Weighted clusters for the spin-1/2 J–Q model on the line graph of the sodalite net, J = (1, 1), Q = 2

Spins 1/2 sit on the infinite line graph of the sodalite net (a site on each of its bonds, with two sites joined if those bonds meet). Its 3D cell has twelve sites (A1 to A12), and A6(1,0,0) is A6 shifted by (1,0,0) cells. Each cell's 36 bonds form two symmetry classes:
class 1, J₁ = 1: A1–A3, A1–A5, A1–A6, A1–A10, A2–A3, A2–A7, A2–A10, A2–A11, A3–A6(1,0,0), A3–A7(0,−1,0), A4–A7, A4–A8, A4–A9, A4–A11, A5–A9(0,−1,0), A5–A10(0,0,1), A5–A12, A6–A8(−1,−1,−1), A6–A12, A7–A8(0,0,−1), A8–A12, A9–A11(−1,0,0), A9–A12, A10–A11(−1,−1,−1) (making a connected net)
class 2, J₂ = 1: A1–A2, A1–A12, A2–A4, A3–A8(0,−1,−1), A3–A10, A4–A12, A5–A6, A5–A11(−1,−1,0), A6–A7(−1,−1,0), A7–A11, A8–A9, A9–A10(0,1,1) (making squares)
H = Σ J Sᵢ·Sⱼ − Q Σ R counts each bond once, with Q = 2 and ħ = 1. Each cell has a term R on the rings A1–A2–A4–A12, A3–A8(0,−1,−1)–A9(0,−1,−1)–A10 and A5–A6–A7(−1,−1,0)–A11(−1,−1,0). On a ring 1–2–3–4, R = Π₁₂Π₃₄ + Π₁₄Π₂₃, with the singlet projector Πᵢⱼ = 1/4 − Sᵢ·Sⱼ. Bound the ground-state energy per site, e.

Bounds are rounded outwards (lower ones down, upper ones up), and a tiny safety margin can shift even round values. Gaps and percentages come from the printed numbers.

Let c₁, c₂ be the means of ⟨S·S⟩ over each class and r that of ⟨R⟩ over the rings. Then e = 2c₁ + c₂ − 0.5 r. One bond has S·S = −3/4, 1/4 at total spin 0, 1, with levels −0.75, 0.25. R lies between 0 and 3/2. Term by term, e ≥ −3 × 0.75 − (1/4) × 3 = −3.0000.

Any state bounds e from above. These repeat a unit along the given cell vectors, perhaps with commuting or disjoint gates on top, so that interval arithmetic can evaluate them on the infinite lattice.
optimized unit | repeated by | e ≤
twelve unentangled spins | (1,0,0) (0,1,0) (0,0,1) | −0.5 + 10⁻⁶
two 12-site clusters | (1,1,2) (1,0,0) (0,1,0) | −1.1674
two 12-site clusters joined by four 4-site gates | (1,1,2) (1,0,0) (0,1,0) | −1.2389

For Anderson's cluster bound, spread one cell's total couplings, 24 for c₁, 12 for c₂ and −6 for r, over the matching terms in a cluster, to make an operator W. Averaged over its symmetry copies, ⟨W⟩ = 12e in the ground state, so e ≥ λ/12 for its lowest eigenvalue λ. The weights can be tuned, and other terms added with weights that cancel over equivalent places, since neither changes that average. These are six of 49 clusters tried with tuned weights, each the best trade-off of bound and simplicity in its size range, except III, picked as a weaker contrast:
I, A1 with five of its six neighbours and one further site: A1, A2, A3, A10, A12, A5, A4
II, A1 with its six neighbours and one further site: A1, A2, A12, A4, A3, A5, A6, A10
III, a tetrahedron with four of its twelve neighbours: A1, A2, A3, A10, A4, A12, A8(0,−1,−1), A9(0,−1,−1)
IV, a class-2 bond with its eight neighbours: A1, A2, A3, A10, A4, A12, A5, A6, A7, A11
V, a class-2 square with its eight neighbours: A1, A2, A4, A12, A3, A5, A6, A7, A8, A9, A10, A11
VI, A1 with its six neighbours and nine further sites: A1, A2, A12, A4, A3, A5, A6, A10, A7, A8, A9, A11, A7(−1,−1,0), A8(0,−1,−1), A9(0,−1,−1), A11(−1,−1,0)

The table has certified lower bounds on e, with the number of free weights in brackets. The gap is from a row's best bound to the best trial state's energy, relative to 1.1764, that state's depth below the infinite-temperature energy −0.0625.
cluster | sites | bonds by class | equal weights | tuned weights | added pair terms | added four-site terms | gap | seconds
I | 7 | 6+5 | −1.3146 | −1.2695 (9) | −1.2692 (15) | −1.2604 (70) | 1.8% | 0.3
II | 8 | 8+6 | −1.3334 | −1.2601 (3) | −1.2601 (5) | −1.2601 (15) | 1.8% | 0.4
III | 8 | 4+8 | −1.2918 | −1.2773 (2) | none free | −1.2629 (3) | 2.0% | 0.3
IV | 10 | 12+7 | −1.3572 | −1.2601 (6) | −1.2601 (8) | −1.2601 (73) | 1.8% | 0.8
V | 12 | 16+8 | −1.3751 | −1.2601 (1) | none free | none free | 1.8% | 0.7
VI | 16 | 16+14 | −1.2896 | −1.2549 (9) | −1.2549 (23) | not run | 1.4% | 36
On VI, tuned weights close 68% of the gap from −1.2896 and added pair terms none.

Number the sites of II from 1 to 8. Each row's terms share its weight evenly.
for | terms | equal weight | mean in a ground state of that W | tuned weight
c₁ | 1–5, 1–6, 1–7, 1–8 | 12 | 0.000 | 12.5
c₁ | 2–5, 2–8, 3–6, 3–7 | 12 | 0.000 | 11.5
c₂ | 1–2, 1–3 | 4 | −0.500 | 8.1
c₂ | 2–4, 3–4 | 4 | −0.500 | 3.4
c₂ | 5–8, 6–7 | 4 | −0.750 | 0.5
r | 1–2–4–3 | −6 | 1.500 | −6
Equal weights let c₂ be −0.750 on 5–8 but −0.500 on the equivalent 2–4. Tuning gives these two terms the weights 0.25 and 1.7, and both means become −0.495 in a mixture of the tuned W's lowest states. For total Sᶻ = 0, 1, 2, 3, 4, W's lowest levels are −15.1250, −15.1161, −15.0737, −3.1727, 9.0000. With these rounded weights, interval Cholesky factorization proves W ≥ −15.1251, so e ≥ −1.2605. The table's −1.2601 comes from a separate certificate, with the weights tuned to seven decimals.

The best lower bound is the table's entry for VI with tuned weights, whose certificate isn't printed. So −1.2549 ≤ e ≤ −1.2389, which is 0.7389 to 0.7549 below the unentangled state's −0.5. Diagonalizing 12 sites with periods (1,0,0) (0,1,0) (0,0,1) gives an uncertified −1.2597, which the lower bound rules out for the infinite lattice.
uncertified mean | optimum of cluster VI | best trial state | difference × coefficient in e
c₁ | −0.0054 | −0.0015 | 0.0078
c₂ | −0.4976 | −0.4940 | 0.0036
r | 1.4929 | 1.4838 | 0.0046
The last column adds up to 0.0160, which is cluster VI's gap.

Retuning cluster V, without added terms, at other values of Q gives these bounds, beside its uncertified means:
Q | e ≥ | c₁ | c₂ | r
0.5 | −0.7127 | −0.04 | −0.46 | 1.39
1 | −0.8916 | −0.02 | −0.48 | 1.46
1.5 | −1.0750 | −0.01 | −0.49 | 1.48
2.5 | −1.4460 | −0.01 | −0.50 | 1.49
3 | −1.6323 | −0.01 | −0.50 | 1.49
4 | −2.0058 | −0.01 | −0.50 | 1.50
Used as a trial state at another Q, the original ground state has energy e + (−0.25 r)(Q − 2), which can't be below that row's bound. Since e ≤ −1.2389, Q = 0.5 gives r ≥ (−0.7127 + 1.2389)/0.375 ≥ 1.403.